16 free fermions in a floor plan of twelve rectangles

· · A · ·
B C D E F
G H I J K
L · · · ·

The lettered columns are 2, 2, 1, 1 and 1 wide, and the rows, from the top, 1, 2, 1 and 1 high. Spinless fermions fill the lowest 16 levels λₙ of the continuum −∇² in their union, which has hard walls. Bound each level and the total energy. Is Weyl's two-term formula a bound?

Bounds are rounded outwards (lower ones down, upper ones up). Gaps and percentages come from the printed numbers.

With area 24, the Li–Yau bound on the sum is 2π×16²/24 ≥ 67.02. Cutting the region into rectangles, and freeing each side that isn't entirely wall, lowers every level. A rectangle's levels are π² times the sum of (half-waves/length)² along x and y:

piece | size | hard on | levels/π²
A | 1×1 | left, right, top | too high: 1 + (1/2)² = 5/4
BGL | 2×4 | left, bottom, top | (1/4)² + (1/4)² = 1/8; (1/4)² + (1/2)² = 5/16; (1/4)² + (3/4)² = 5/8; (3/4)² + (1/4)² = 5/8; (3/4)² + (1/2)² = 13/16; too high: (1/4)² + 1 = 17/16
CDEFHIJK | 5×3 | right, bottom | (1/10)² + (1/6)² = 17/450; (3/10)² + (1/6)² = 53/450; (1/10)² + (1/2)² = 13/50; (1/2)² + (1/6)² = 5/18; (3/10)² + (1/2)² = 17/50; (1/2)² + (1/2)² = 1/2; (7/10)² + (1/6)² = 233/450; (1/10)² + (5/6)² = 317/450; (7/10)² + (1/2)² = 37/50; (3/10)² + (5/6)² = 353/450; (9/10)² + (1/6)² = 377/450; too high: (1/2)² + (5/6)² = 17/18

Hard partitions raise every level:

piece | size | levels/π²
A | 1×1 | too high: 1 + 1 = 2
BCDEFGHIJK | 7×3 | (1/7)² + (1/3)² = 58/441; (2/7)² + (1/3)² = 85/441; (3/7)² + (1/3)² = 130/441; (4/7)² + (1/3)² = 193/441; (1/7)² + (2/3)² = 205/441; (2/7)² + (2/3)² = 232/441; (5/7)² + (1/3)² = 274/441; (3/7)² + (2/3)² = 277/441; (4/7)² + (2/3)² = 340/441; (6/7)² + (1/3)² = 373/441; (5/7)² + (2/3)² = 421/441; (1/7)² + 1 = 50/49; (2/7)² + 1 = 53/49; 1 + (1/3)² = 10/9; (6/7)² + (2/3)² = 520/441; (3/7)² + 1 = 58/49
L | 2×1 | too high: (1/2)² + 1 = 5/4

Crouzeix–Raviart levels μₙ on triangles of diameter at most h give 1/λₙ ≤ 1/μₙ + (0.1893h)² (Liu). This proves λ₂₀ ≥ 13.6, which lets the Lehmann–Goerisch method turn 19 piecewise polynomial Ritz functions into lower bounds. Level by level, there are four lower bounds and two upper ones:

n | ≥ cut | ≥ enclosing 7×5 box | ≥ Liu | ≥ Lehmann | ≤ Ritz | ≤ partitioned
1 | 0.37 | 0.59 | 1.23 | 1.23859 | 1.23860 | 1.30
2 | 1.16 | 1.20 | 1.77 | 1.78424 | 1.78425 | 1.91
3 | 1.23 | 1.78 | 2.75 | 2.76655 | 2.76656 | 2.91
4 | 2.56 | 2.20 | 3.86 | 3.89700 | 3.89702 | 4.32
5 | 2.74 | 2.38 | 4.23 | 4.28126 | 4.28128 | 4.59
6 | 3.08 | 3.39 | 4.61 | 4.66038 | 4.66040 | 5.20
7 | 3.35 | 3.61 | 5.55 | 5.60218 | 5.60219 | 6.14
8 | 4.93 | 3.75 | 6.02 | 6.08839 | 6.08841 | 6.20
9 | 5.11 | 4.35 | 6.69 | 6.76587 | 6.76591 | 7.61
10 | 6.16 | 4.80 | 7.68 | 7.78492 | 7.78501 | 8.35
11 | 6.16 | 5.36 | 8.15 | 8.26221 | 8.26228 | 9.43
12 | 6.95 | 5.43 | 8.92 | 9.07193 | 9.07222 | 10.08
13 | 7.30 | 6.51 | 9.34 | 9.51939 | 9.51961 | 10.68
14 | 7.74 | 6.61 | 10.20 | 10.39424 | 10.39461 | 10.97
15 | 8.01 | 6.77 | 10.69 | 10.88288 | 10.88341 | 11.64
16 | 8.26 | 7.12 | 11.07 | 11.26789 | 11.26893 | 11.69

Below, bracketing sums the cut and partitioned columns, and the finer Liu row and the last row sum theirs. The other rows are separate runs. Rows with a polynomial degree use Lehmann–Goerisch and Ritz, on meshes that are plain or graded towards the re-entrant corners. Liu's totals are compared with the last upper bound.

method | size | total ≥ | total ≤ | gap/upper | time
bracketing | 3 and 3 pieces | 75 | 114 | 34% | –
Liu, h = 0.71 | 384 edges | 86.38 | – | 17% | 60 ms
Liu, h = 0.18 | 6432 edges | 102.7 | – | 1.5% | 0.8 s
degree 2 | 113 functions | no bound, as Ritz value 19 is 14.65 | 109.3 | – | 8 ms
degree 3 | 271 functions | 102.1 | 104.9 | 2.7% | 30 ms
degree 3, graded | 595 functions | 103.2 | 104.7 | 1.4% | 60 ms
degree 5, graded | 2631 functions | 104.2679 | 104.2707 | 0.0027% | 0.2 s

With perimeter 24, Weyl's (24λ − 24√λ)/(4π) = n − 1/2 gives 1.48, 2.30, 3.06, 3.78, 4.47, 5.15, 5.81, 6.47, 7.12, 7.76, 8.40, 9.03, 9.65, 10.3, 10.9, 11.5. It is over 0.6% too high for n = 1, 2, 3, 5, 6, 7, 8, 9, 11, 13 and 16 and over 0.6% too low for n = 4 and 14, so it bounds the levels from neither side. Its total is 107.